The ground state's angular momentum in a quantum ring in a uniform field

The Hamiltonian H = (−i∇ − A)² − 6r² acts on the continuum ring 1/2 < r < 1, with ψ = 0 at r = 1/2 and ψ = 0 at r = 1. The field is B = 8, in the hole too, so A_φ = 4r. Which angular factor e^(imφ) has the lowest level E, and what is E?

Bounds are rounded outwards (lower ones down, upper ones up). Gaps come from the printed numbers.

The enclosed flux is Φ = 4r² quanta, and sector m has the potential (m − Φ)²/r² − 6r². Since 1 ≤ Φ ≤ 4, any m < 1 or m > 4 has a higher potential everywhere than the nearer of those two, and can't be lowest. Put r = 1/2 + ½x and call the radial function f(x). For f > 0 obeying the boundary conditions, a sector's lowest level lies within the range of Hf/f (Barta). When its numerator and denominator are expanded in x^j(1 − x)^(n − j), with n the larger degree, Hf/f is a weighted mean of the ratios of their coefficients. Numerical solutions suggest separating the sectors at 36.9.

m = 2: Hf = [−(8 + 16x + 8x²)f″ − (8 + 8x)f′ + (5 − 44x − 2x² + 20x³ + 5x⁴)f]/(2 + 4x + 2x²).
  f = x(1 − x)(28 + 14x − 16x² − 20x³ + 17x⁴ − 3x⁵), f′ = 28 − 28x − 90x² − 16x³ + 185x⁴ − 120x⁵ + 21x⁶,
  Hf/f = (2028 + 5158x + 2704x² − 3416x³ − 983x⁴ + 203x⁵ − 382x⁶ + 246x⁷ + 25x⁸ − 15x⁹)/(56 + 140x + 80x² − 76x³ − 78x⁴ + 22x⁵ + 22x⁶ − 6x⁷).
The ratios are 2028/56 ≈ 36.21, 23410/644 ≈ 36.35, 116976/3216 ≈ 36.37, 330288/9108 ≈ 36.26, 579681/16042 ≈ 36.14, 655276/18148 ≈ 36.11, 476120/13154 ≈ 36.20, 213464/5888 ≈ 36.25, 53216/1480 ≈ 35.96, 5568/160 ≈ 34.80, all below 36.9.

m = 1: Hf = [−(8 + 16x + 8x²)f″ − (8 + 8x)f′ − (3 + 12x − 14x² − 20x³ − 5x⁴)f]/(2 + 4x + 2x²).
  f = x(1 − x)(40 + 20x − 32x² − 9x³ + 9x⁴), f′ = 40 − 40x − 156x² + 92x³ + 90x⁴ − 54x⁵,
  Hf/f = (3016 + 7268x + 3936x² − 2253x³ − 2359x⁴ − 774x⁵ − 214x⁶ + 135x⁷ + 45x⁸)/(80 + 200x + 96x² − 106x³ − 82x⁴ + 18x⁵ + 18x⁶).
The ratios are 3016/80 ≈ 37.70, 31396/840 ≈ 37.38, 139260/3736 ≈ 37.28, 342887/9150 ≈ 37.47, 510916/13428 ≈ 38.05, 469256/12030 ≈ 39.01, 256896/6400 ≈ 40.14, 75304/1848 ≈ 40.75, 8800/224 ≈ 39.29, all above 36.9.

m = 3: Hf = [−(8 + 16x + 8x²)f″ − (8 + 8x)f′ + (29 − 76x − 18x² + 20x³ + 5x⁴)f]/(2 + 4x + 2x²).
  f = x(1 − x)(36 + 18x − 4x² − 49x³ + 33x⁴ − 6x⁵), f′ = 36 − 36x − 66x² − 180x³ + 410x⁴ − 234x⁵ + 42x⁶,
  Hf/f = (2676 + 6954x + 5580x² − 7409x³ + 781x⁴ + 562x⁵ − 1138x⁶ + 523x⁷ + 45x⁸ − 30x⁹)/(72 + 180x + 136x² − 78x³ − 138x⁴ + 22x⁵ + 42x⁶ − 12x⁷).
The ratios are 2676/72 ≈ 37.17, 31038/828 ≈ 37.49, 157548/4168 ≈ 37.80, 451147/11962 ≈ 37.72, 800107/21402 ≈ 37.38, 912588/24594 ≈ 37.11, 670248/18078 ≈ 37.08, 305384/8184 ≈ 37.31, 78152/2072 ≈ 37.72, 8544/224 ≈ 38.14, all above 36.9.

m = 4: Hf = [−(8 + 16x + 8x²)f″ − (8 + 8x)f′ + (69 − 108x − 34x² + 20x³ + 5x⁴)f]/(2 + 4x + 2x²).
  f = x(1 − x)(4 + 2x + 2x² − 5x³ + x⁴), f′ = 4 − 4x − 28x³ + 30x⁴ − 6x⁵,
  Hf/f = (340 + 506x + 1194x² − 165x³ + 313x⁴ + 112x⁵ − 124x⁶ − 5x⁷ + 5x⁸)/(8 + 20x + 20x² + 2x³ − 14x⁴ − 6x⁵ + 2x⁶).
The ratios are 340/8 ≈ 42.50, 3226/84 ≈ 38.40, 14256/384 ≈ 37.13, 36665/990 ≈ 37.04, 58908/1556 ≈ 37.86, 60344/1506 ≈ 40.07, 38496/864 ≈ 44.56, 13936/264 ≈ 52.79, 2176/32 ≈ 68.00, all above 36.9.

So the ground state has m = 2. Polynomials fitted to flatten Hf/f about the numerical energies, checked exactly, for it and for m = 3, which lies about 1.24 higher:
degree | E ≥ | E ≤ | m = 3 level ≥ | ≤ | E's gap/splitting | seconds
4 | 34 | 53 | 35 | 53 | 15 | 0.01
6 | 35.4 | 37.0 | 36.6 | 38.2 | 1.3 | 0.02
8 | 36.149 | 36.168 | 37.371 | 37.430 | 0.015 | 0.02
11 | 36.15840 | 36.15864 | 37.39857 | 37.39957 | 1.9e-4 | 0.03
15 | 36.15851856 | 36.15851907 | 37.3990580 | 37.3990608 | 4.1e-7 | 0.05

The candidate sectors' lowest levels are about 38.571 (m = 1), 36.159 (m = 2), 37.399 (m = 3) and 42.190 (m = 4). The commutator bound H ≥ B − 6r² gives only 2.

The lowest sector as B is scaled:
factor | m | lower | upper
0.3 | 1 | 35.8634 | 35.8635
0.55 | 1 | 35.8093 | 35.8094
0.85 | 2 | 36.0181 | 36.0182
1 | 2 | 36.1585 | 36.1586
1.1 | 2 | 36.4769 | 36.4770
So E is lower at factor 0.55 than at 0.3, although the field is stronger.